XY network of six spins with a staggered mode

With Pauli matrices X, Y, Z, and no cut-off on the quanta, whose energy is the unit,
H = h + a†a + gV(a + a†), g = 0.2,
h = 0.5(X₁X₂ + Y₁Y₂ + X₁X₃ + Y₁Y₃ + X₁X₄ + Y₁Y₄ + X₂X₃ + Y₂Y₃ + X₂X₅ + Y₂Y₅ + X₂X₆ + Y₂Y₆ + X₃X₄ + Y₃Y₄ + X₄X₅ + Y₄Y₅ + X₄X₆ + Y₄Y₆ + X₅X₆ + Y₅Y₆),
V = Z₁ − Z₂ − Z₃ − Z₄ + Z₅ + Z₆.
Enclose the lowest energy E.

Bounds are rounded outwards (lower ones down, upper ones up). Gaps come from the printed numbers.

h has the lowest level −3.8316. With |A|² = A†A, dropping |a + gV|² leaves h − 0.04V² ≥ −4.216, where
V² = 6 − 2(Z₁Z₂ + Z₁Z₃ + Z₁Z₄ − Z₁Z₅ − Z₁Z₆ − Z₂Z₃ − Z₂Z₄ + Z₂Z₅ + Z₂Z₆ − Z₃Z₄ + Z₃Z₅ + Z₃Z₆ + Z₄Z₅ + Z₄Z₆ − Z₅Z₆).
The bound ignores the commutators
C = [h, V] = 2i(X₁Y₂ − Y₁X₂ + X₁Y₃ − Y₁X₃ + X₁Y₄ − Y₁X₄ − X₂Y₅ + Y₂X₅ − X₂Y₆ + Y₂X₆ − X₄Y₅ + Y₄X₅ − X₄Y₆ + Y₄X₆),
D = [V, C] = −8(X₁X₂ + Y₁Y₂ + X₁X₃ + Y₁Y₃ + X₁X₄ + Y₁Y₄ + X₂X₅ + Y₂Y₅ + X₂X₆ + Y₂Y₆ + X₄X₅ + Y₄Y₅ + X₄X₆ + Y₄Y₆),
C†C = 56 − 8(Z₁Z₂ + Z₁Z₃ + Z₁Z₄ − X₂X₃ − Y₂Y₃ + Z₂Z₅ + Z₂Z₆ − X₃X₄ − Y₃Y₄ + Z₄Z₅ + Z₄Z₆) + 16(X₁X₅ + Y₁Y₅ + X₁X₆ + Y₁Y₆ + X₅X₆ + Y₅Y₆) + 24(X₂X₄ + Y₂Y₄) − 8(X₁X₂Y₃Y₅ − X₁Y₂Y₃X₅ − Y₁X₂X₃Y₅ + Y₁Y₂X₃X₅ + X₁X₂Y₃Y₆ − X₁Y₂Y₃X₆ − Y₁X₂X₃Y₆ + Y₁Y₂X₃X₆ + X₁X₂Y₄Y₅ + X₁Y₂X₄Y₅ + Y₁X₂Y₄X₅ + Y₁Y₂X₄X₅ + X₁X₂Y₄Y₆ + X₁Y₂X₄Y₆ + Y₁X₂Y₄X₆ + Y₁Y₂X₄X₆ + X₁Y₃X₄Y₅ − X₁Y₃Y₄X₅ − Y₁X₃X₄Y₅ + Y₁X₃Y₄X₅ + X₁Y₃X₄Y₆ − X₁Y₃Y₄X₆ − Y₁X₃X₄Y₆ + Y₁X₃Y₄X₆ + X₂Y₄X₅Y₆ + X₂Y₄Y₅X₆ + Y₂X₄X₅Y₆ + Y₂X₄Y₅X₆) + 16(X₁Y₂Y₄X₅ + Y₁X₂X₄Y₅ + X₁Y₂Y₄X₆ + Y₁X₂X₄Y₆ + X₂X₄Y₅Y₆ + Y₂Y₄X₅X₆).

Eigenstates have ⟨[H, Va]⟩ = ⟨(C − V)a − gV²⟩ = 0. Adding cg times this and its adjoint turns the square into |a + g(1 − c)V − gcC|², and leaves h − g²[(1 + c²)V² − c(1 − c)D + c²C†C]. Its lowest level, a lower bound on E for any c, is at least −4.131 at c = 0.05, −4.081 at 0.1, −4.066 at 0.15, −4.086 at 0.2 and −4.143 at 0.25 (near the best of eleven values tried, 20 ms in all). For c = 0.15 the operator is
h − 0.0409V² + 0.0051D − 0.0009C†C.

The adiabatic bound works with the coordinate q = (a + a†)/2 instead. The zero-point energy of an oscillator of frequency κ gives a†a ≥ (1 − κ²)q² − (1 − κ)/2, and what is left can be minimized at each q. The lowest level of h + 0.4qV is concave in q, so it lies above its chords, and its slope is at most 2.4 in size. At q = 0, ±0.2, …, ±1.4 it is at least −3.832, −3.871, −3.982, −4.153, −4.373, −4.633, −4.926, −5.245. With κ = 0.5 the worst piece is −3.333 − 1.3q + 0.75q² − 0.25, at q ≈ 0.867, so E ≥ −4.147. A finer and wider grid gives −4.142 at κ = 0.45, and a coherent state at q = 0 gives E ≤ −3.831.

Ritz gives −3.944 with 1 quantum, −3.976 with 2, −3.98690 with 4 and −3.9873932 with 8. From below, E ≥ x if every 64×64 pivot Fₙ = h + n − x − (n + 1)g²VFₙ₊₁⁻¹V is positive, where a completed square shows Fₙ ≥ n/2 for large n. With that and Ritz at 18 quanta, E is in [−3.9873935, −3.9873934] (0.1 s). Relative to the shift from h's level (≈ 0.156) the gaps are 147% (square), 50% (commutator) and 99% (adiabatic).

uncertified means | h | V² | D | C†C
lowest level at c = 0 | −3.75 | 11.67 | 50.71 | 107.97
at c = 0.15 | −3.74 | 11.87 | 50.69 | 109.92
Ritz state, with ⟨a†a⟩ ≈ 0.16 | −3.68 | 11.47 | 50.63 | 109.55

As g varies, with the lower bounds on the left:
g | square | commutator (c) | adiabatic (κ) | E | coherent state
0.05 | −3.852 | −3.843 (0.15) | −3.848 (0.97) | [−3.839, −3.838] | −3.831
0.1 | −3.915 | −3.878 (0.15) | −3.898 (0.88) | [−3.861, −3.860] | −3.831
0.15 | −4.030 | −3.944 (0.15) | −3.987 (0.7) | [−3.905, −3.904] | −3.831
0.2 | −4.216 | −4.066 (0.15) | −4.142 (0.45) | [−3.988, −3.987] | −3.831
0.3 | −5.109 | −4.779 (0.1) | −5.027 (0.1) | [−4.639, −4.638] | −4.553
0.4 | −7.032 | −6.683 (0.1) | −7.051 (0.05) | [−6.592, −6.591] | −6.560